Delsarte–Yudin and Cohn–Woo three-point bounds for 40 particles on the sphere S¹³ with the logarithmic repulsion −ln r

N = 40 classical particles lie on the unit sphere in ℝ¹⁴, and r is the chord between two. The energy E sums −ln r over all 780 pairs, and E₀ is its minimum.

Bounds are rounded outwards (lower ones down, upper ones up). The percentages that pairs and triples leave or close come from the printed bounds, and shares of the slack are rounded so that they add up.

With t = x·y = 1 − r²/2, a pair has f(t) = −½ ln(2 − 2t). The zonal polynomials of S¹³ are P₁ = t, P₂ = (14t² − 1)/13, P₃ = (16t³ − 3t)/13, P₄ = (96t⁴ − 32t² + 1)/65, … By the addition theorem, each structure factor S_k = 1 + (1/20) Σ_pairs P_k(t) is a sum of squares. For h = Σ c_k P_k,
E = 800 c₀ − 20 h(1) + Σ_pairs (f − h) + 20 Σ_(k≥1) c_k S_k,
so E₀ ≥ 800 c₀ − 20 h(1) if h ≤ f and c₁, c₂, … ≥ 0.

Where should h touch f? The uniform moments are ⟨t^j⟩ = 0, 1/14, 0, 3/224, … If S₁ to S_m vanished, a particle's 39 partners would have Σ t^j = 40⟨t^j⟩ − 1 = −1, 13/7, −1, −13/28, … up to j = m. Rule m, the Gauss or Radau quadrature for these sums, puts w partners at each root t of a polynomial. As f's derivatives are nonnegative, its Hermite interpolant there is an h ≤ f. Each has c_k ≥ 0, and proves E₀ ≥ 20 Σ w f. The last column is the rule's own 1 + Σ w P_(m+1)(t), which no real configuration can make negative. All entries are calculated from the unrounded t and w.
m | polynomial | t (w) | f(t) | lower bound | S_(m+1)
1 | 39t + 1 | −1/39 (39) | −0.3592 | −280.21 | −2.0
2 | (t + 1)(133t − 3) | −1 (1.84), 0.023 (37.16) | −0.6931, −0.3352 | −274.60 | −1.0
3 | 175t² + 91t − 6 | −0.579 (5.18), 0.059 (33.82) | −0.5750, −0.3161 | −273.373 | 1.5
At m = 4, the rule has a root outside (−1, 1). Rule 3 has S₅ = 1.2, S₆ = 0.79, S₇ = 0.98, S₈ = 1.0, S₉ = 1.0, and nothing negative up to k = 16, so by duality those degrees add nothing.

For an explicit h of degree 3, round the nodes to −0.6, −0.6, 0.1, 0.1 (doubled where h is tangent). Calculated unrounded and shown to 6 decimals, f's divided differences are
order 0: −0.581575, −0.581575, −0.293893, −0.293893
order 1: 0.3125, 0.410974, 0.555556
order 2: 0.140678, 0.206545
order 3: 0.094095
h = −0.581575 + 0.3125(t + 0.6) + 0.140678(t + 0.6)² + 0.094095(t + 0.6)²(t − 0.1)
= −0.346819 + 0.503896t + 0.244183t² + 0.094095t³
= −0.329377 + 0.521539 P₁ + 0.226741 P₂ + 0.076453 P₃.
Here f − h = (t + 0.6)²(t − 0.1)² f⁽⁴⁾(ξ)/24 ≥ 0, h(1) = 0.49536 and E₀ ≥ −273.41.

Could real particles follow rule 3? Call its shells A, B. The polynomials ℓ_a = Σ ℓ_ak P_k that are 1 on shell a and 0 on the others are 0.0927 − 1.5664 P₁, 0.9073 + 1.5664 P₁. Sums of their products would be uniform averages, so a pair in shell c, at t, would carry 40 Σ ℓ_ak ℓ_bk P_k(t)/n_k − ℓ_a(1)δ_bc − ℓ_b(1)δ_ac triangles with the other sides a and b, where n_k = 1, 14 counts harmonics. The table uses the unrounded t and ℓ.
ab on c | Gram determinant | count
AA on A | −0.395 | −0.769
AB on A | 0.365 | 4.952
BB on A | 0.653 | 28.865
AA on B | 0.365 | 0.759
AB on B | 0.653 | 4.424
BB on B | 0.99 | 28.393
The count is negative for AA on A. About one particle, each of its B partners would see others at azimuthal cosines −0.585 (×4.424), 0.056 (×28.393), so (from the unrounded values) their structure factors on S¹² would start 0, 0, 0.15, 1.51, 1.22, 0.79.

For three distinct particles x, y, z let u = x·y, v = x·z, p = y·z − uv and q = (1 − u²)(1 − v²). The zonal polynomials of the azimuths about x become Q₀ = 1, Q₁ = p, Q₂ = (13p² − q)/12, Q₃ = (5p³ − pq)/4, Q₄ = (85p⁴ − 30p²q + q²)/56, Q₅ = (323p⁵ − 170p³q + 15pq²)/168, … Averaged over triples, M_k[i, j] = 38⟨u^i v^j Q_k⟩ + ⟨u^(i+j) (1 − u²)^k⟩ is positive semidefinite, by the same addition theorem, and the Gram determinant requires q ≥ p². A semidefinite program adds this up to total degree D, and interval arithmetic verifies its bound.
D | moments | nearest shells t (w) with w > 0.06, uncertified | lower bound | seconds
6 | 22 | −1 (0.1), −0.56 (5), 0.01 (12.7), 0.08 (21.3) | −273.332 | 0.2
8 | 40 | −0.69 (2.9), −0.22 (5.6), 0.07 (30.2), 0.41 (0.3) | −273.162 | 0.7
10 | 66 | −1 (0.1), −0.69 (2.8), −0.3 (1.3), −0.01 (25.7), 0.18 (9.2) | −273.1270 | 4.0
12 | 101 | −1 (0.1), −0.68 (3.3), −3×10⁻⁵ (30.3), 0.24 (5.3) | −273.1112 | 6.3
14 | 146 | −1 (0.1), −0.68 (3.3), 0 (30.3), 0.24 (5.3) | no gain | 11
16 | 203 | −1 (0.1), −0.68 (3.3), 0 (30.3), 0.24 (5.3) | no gain | 32

The best of 1000 numerical descents has, numerically, the same distances around every particle. Its pairs lie at t = −0.790 (×40), −0.437 (×20), −0.070 (×320), 0.070 (×320), 0.227 (×40), 0.282 (×40), where f = −0.6376, −0.5278, −0.3806, −0.3101, −0.2182, −0.1813 (at the unrounded t). Its verified energy gives −273.1112 ≤ E₀ ≤ −273.0481. Random positions average −254.75, so the correlation energy (the amount that the upper bound saves) is 18.30. Pairs alone leave 1.8% of the correlation energy. Triples close 12.6% of that at D = 6, 64.9% at D = 8, 75.7% at D = 10, 80.6% at D = 12, 80.6% at D = 14 and 80.6% at D = 16, leaving 0.34%.

At D = 8 the gain over pairs (uncertified) falls to 54% without M₀, 18% without M₁ and 50% without M₂. It stays above 95% without any one of q ≥ p², M₃ and M₄. At D = 14, S₁ to S₅ are 0, 0.0018, 0, 1.8, 0.88 in the relaxed optimum (where 0 means under 10⁻⁴) and 0, 0.00026, 0, 1.9, 0.69 in the trial. On the trial, the certificate's slack comes from penalized triangles (58%), pairs off the contacts (21%), M₃ (14%) and smaller terms (7%). No pair's slack can exceed the gap, so interval bounds on it show that a ground state has every r ≥ 0.32.